How much frustration a ferromagnet on the square-hexagon-dodecagon lattice with the short diagonals of its hexagons survives, J = (−1, −0.25, −0.5, J₄)

Spins 1/2 sit on the infinite square-hexagon-dodecagon lattice with the short diagonals of its hexagons. Its 2D cell has twelve sites (A1 to A12), and A12(0,1) is A12 shifted by (0,1) cells. Each cell's 30 bonds form four symmetry classes:
class 1, J₁ = −1: A1–A7, A2–A5, A3–A4, A6–A11, A8–A12, A9–A10 (making dimers)
class 2, J₂ = −0.25: A1–A12(0,1), A2–A6, A3–A9(1,0), A4–A10(1,0), A5–A11, A7–A8(0,1) (making dimers)
class 3, J₃ = −0.5: A1–A2, A3–A7, A4–A5, A6–A9, A8–A11, A10–A12 (making dimers)
class 4, J₄ > 0: A1–A3, A1–A5, A2–A4, A2–A7, A3–A5, A4–A7, A6–A8, A6–A10, A8–A10, A9–A11, A9–A12, A11–A12 (short diagonals, making triangles)
H = Σ J Sᵢ·Sⱼ counts each bond once, with ħ = 1. Bound J₄*, the largest J₄ at which the fully polarized state is a ground state.

Bounds, including the single magnon's threshold, are rounded outwards (lower ones down, upper ones up). Gaps and percentages come from the printed bounds, but the figure after “at least” is the exact difference, rounded down.

Let p₁, p₂, p₃, p₄ average the singlet projector Π = 1/4 − S·S by class. A cell's energy exceeds the polarized state's by 6p₁ + 1.5 p₂ + 3p₃ − 12J₄p₄. Three spins obey aΠ₁₂ + bΠ₂₃ ≥ Π₁₃/(1/a + 1/b) for a, b > 0, like conductances in series. The path A1–A7–A3 spans a class-4 bond. Sharing each ferromagnetic coupling among that path's symmetry copies gives 1/2 to its one class-1 bond and 1/4 to its one class-3 bond. So J₄* ≥ 1/(2 + 4) = 1/6.

To test a magnon, tilt the spins by small angles proportional to u = 6, 1, 1, −1, −1, 1, 6, −6, 1, −1, −1, −6 on A1, A2, A3, A4, A5, A6, A7, A8, A9, A10, A11, A12, changing sign with each step along the second axis. A bond's Π is then proportional to (Δu)², and by class Σ(Δu)² is 4 × 2² = 16, 0, 4 × 5² = 100 and 4 × 2² + 4 × 5² + 4 × 7² = 312. So J₄* ≤ (16 + 0.5 × 100)/312 = 11/52 < 0.212.

Each of these optimized states lies below the polarized one for J₄ over its entry, by interval arithmetic.
state | J₄* ≤
two magnons over 3000 nearby relative positions, with Bloch phases (0°, 180°) per cell | 0.205
three magnons over 9000 nearby relative positions, with Bloch phases (0°, 0°) per cell | 0.200
four magnons over 12000 nearby relative positions, with Bloch phases (0°, 180°) per cell | 0.200
24 unentangled spins, repeated by (1,0) (1,−2), with p₄ = 0.35 | 0.217
two 12-site clusters, repeated by (1,0) (1,−2), with p₄ = 0.43 | 0.194
two 12-site clusters joined by four 4-site gates, repeated by (1,0) (1,−2), with p₄ = 0.43 | 0.194

Spread the coefficients of 6p₁ + 1.5 p₂ + 3p₃ − 12J₄p₄ over a cluster to make an operator W, perhaps with added terms whose weights cancel over equivalent places. If W ≥ 0, then summing its symmetry copies shows that no state lies below the polarized one, so J₄* ≥ J₄. Here are six of 50 clusters tried with tuned weights, each the best trade-off of bound and simplicity in its size range, except IV, picked as a weaker contrast:
I, A1 with four of its five neighbours and one further site: A1, A7, A2, A3, A5, A8(0,1)
II, a square with four of its six neighbours: A1, A2, A4, A3, A5, A7, A9(1,0), A10(1,0)
III, A1 with its five neighbours and five further sites: A1, A7, A2, A3, A5, A4, A12(0,1), A8(0,1), A10(0,1), A11(0,1), A6
IV, a square with its eight neighbours: A1, A7, A8(0,1), A12(0,1), A2, A3, A10(0,1), A11(0,1), A4, A5, A6(0,1), A9(0,1)
V, A1 with its five neighbours and seven further sites: A1, A7, A2, A3, A5, A4, A12(0,1), A8(0,1), A10(0,1), A11(0,1), A9(0,1), A6, A11
VI, a class-2 bond with its eight neighbours and four further sites: A1, A12(0,1), A7, A8(0,1), A2, A10(0,1), A3, A11(0,1), A5, A9(0,1), A4, A6(0,1), A6, A4(−1,1)
The table has the best J₄ at which a search by Newton's method certified each, to 0.001, with the number of free weights in brackets.
cluster | sites | equal weights | tuned weights | added pair terms | added four-site terms | gap relative to 0.194 | seconds
I | 6 | 0.092 | 0.171 (5) | 0.172 (6) | 0.173 (9) | 11% | 0.2
II | 8 | 0.159 | 0.175 (5) | 0.176 (6) | 0.177 (21) | 8.8% | 0.5
III | 11 | 0.153 | 0.178 (16) | 0.178 (37) | not run | 8.2% | 10
IV | 12 | 0.175 | 0.177 (4) | 0.178 (5) | not run | 8.2% | 3
V | 13 | 0.090 | 0.179 (21) | 0.180 (53) | not run | 7.2% | 53
VI | 14 | 0.178 | 0.179 (11) | 0.180 (26) | not run | 7.2% | 34

At J₄ = 0.17, number the sites of I from 1 to 6 and share out these weights evenly:
Π, class 1, total 6: 4.7 over 1–2; 1.3 over 3–5
Π, class 2, total 1.5: 1.5 over 2–6
Π, class 3, total 3: 1.8 over 1–3; 1.2 over 2–4
Π, class 4, total −2.04: −0.8 over 1–4; −0.44 over 1–5; −0.9 over 2–3; 0.1 over 4–5
Interval Cholesky factorization proves W ≥ 0.0064 outside the polarized multiplet, where it vanishes, so J₄* ≥ 0.17. The table's 0.171 comes from a separate certificate at that J₄, with the weights tuned to seven decimals.

The best lower bound is the table's entry for V with added pair terms, whose certificate isn't printed. So 0.180 ≤ J₄* ≤ 0.194. Cluster V closes 49% of the distance from 1/6 to 0.194. The softest single magnon found would put the threshold at 0.212, which the state of two 12-site clusters proves too high by at least 0.017.